Glauber dynamics of the Ising antiferromagnet on the square lattice with diagonals

Every site of the square lattice with diagonals (each site has 4 axial bonds and 4 diagonal bonds) has a spin + or −. A configuration's weight has a factor 3/4 per bond with equal spins. At rate 1 each site is redrawn given the rest. Bound the generator's least nonzero decay rate Δ, for all large periodic systems whose sides are multiples of 6 cells.

All bounds and ranges are rounded outwards (lower limits down, upper ones up). The percentage width comes from the printed bounds.

Dobrushin's bound. A one-site difference between two coupled copies heals at rate 1. It spreads to a neighbour no faster than its influence, the total variation by which it changes that neighbour's law. So Δ ≥ 1 − Σ influence. Throughout, outside neighbours are treated as independent, even if shared or adjacent, which only adds cases. A site's law, as one neighbour (the partner) changes, with one row for each value of its odds:
other neighbours | odds +:− without the partner | P(+) if the partner is +, − | influence (decimals rounded up)
axial bond:
axial +++, diagonal ++++ | 2187:16384 | 6561/72097, 729/4825 | 0.0601
axial +++, diagonal +++− | 243:1024 | 729/4825, 81/337 | 0.0893
axial +++, diagonal ++−− | 27:64 | 81/337, 9/25 | 1008/8425
axial +++, diagonal +−−− | 3:4 | 9/25, 1/2 | 7/50
axial +++, diagonal −−−− | 4:3 | 1/2, 16/25 | 7/50
axial ++−, diagonal −−−− | 64:27 | 16/25, 256/337 | 1008/8425
axial +−−, diagonal −−−− | 1024:243 | 256/337, 4096/4825 | 0.0893
axial −−−, diagonal −−−− | 16384:2187 | 4096/4825, 65536/72097 | 0.0601
diagonal bond:
axial ++++, diagonal +++ | 2187:16384 | 6561/72097, 729/4825 | 0.0601
axial ++++, diagonal ++− | 243:1024 | 729/4825, 81/337 | 0.0893
axial ++++, diagonal +−− | 27:64 | 81/337, 9/25 | 1008/8425
axial ++++, diagonal −−− | 3:4 | 9/25, 1/2 | 7/50
axial +++−, diagonal −−− | 4:3 | 1/2, 16/25 | 7/50
axial ++−−, diagonal −−− | 64:27 | 16/25, 256/337 | 1008/8425
axial +−−−, diagonal −−− | 1024:243 | 256/337, 4096/4825 | 0.0893
axial −−−−, diagonal −−− | 16384:2187 | 4096/4825, 65536/72097 | 0.0601
Here 1 − (4·0.14 + 4·0.14) is −3/25, so it fails.

Pairs. Minus the generator is a sum H of projectors hₓ = 1 − (conditional average over site x), which commute unless adjacent, so H² ≥ H + Σ{h,h′} over bonds. Also {h,h′} ≥ −c(h + h′), with c the two sites' maximal correlation given the rest. The largest distinct values:
bond | their odds without each other | joint weights | c²
axial | 3:4, 3:4 | [[9,16], [16,16]] | 112²/(25·32·25·32) = 49/2500
diagonal | 3:4, 3:4 | [[9,16], [16,16]] | 112²/(25·32·25·32) = 49/2500
So the largest c on each bond equals the largest influence, and this gains nothing on Dobrushin.

Clusters. A semidefinite program shares the products in H² among the bonds and the connected sets of k sites, so that each set's Σb{h,h′} + Σah is ≥ 0 for every boundary. Then Δ ≥ 1 − Σa, summed over the sets that contain a site.
k | shapes | boundary cases | Δ ≥ (each a constant) | Δ ≥ (each a depends on the neighbours) | unknowns in the latter | seconds
2 | 2 | 72 | fails (≈ −0.12) | fails (≈ −0.068) | 32 | 0.1
3 | 4 | 1220 | 0.369 | 0.388 | 224 | 6
Without the positive products of non-neighbours, k = 3 gives 0.388.

Upper bound. Δ ≤ ⟨H²⟩/⟨H⟩ for any test function. Take Σεₓuₓ, with u = 1, −1 on +, − and ε having phases in multiples of π/3 whose differences have mean cosine 0 on axial bonds and −1 on diagonal bonds (averaging over the pattern's symmetric images gives every such bond that mean). With dₓ = hₓuₓ, the ratio is 1 + 2Σ_bonds Re(ε*ε′)⟨dd′⟩/Σ_sites |ε|²⟨d²⟩. Each average lies between its extremes over all boundary conditions of a surrounding patch:
patch | ⟨d²⟩ | ⟨dd′⟩ axial | ⟨dd′⟩ diagonal | Δ ≤
14 sites (0.09 s) | 0.797 to 0.908 | 0.101 to 0.12 | 0.098 to 0.121 | 0.569
20 sites (2 s) | 0.849 to 0.898 | 0.106 to 0.117 | 0.104 to 0.118 | 0.537
Per cell, the last is 1 + (−4·0.104)/(0.898). So 0.388 ≤ Δ ≤ 0.537, a width of 28% of the upper bound.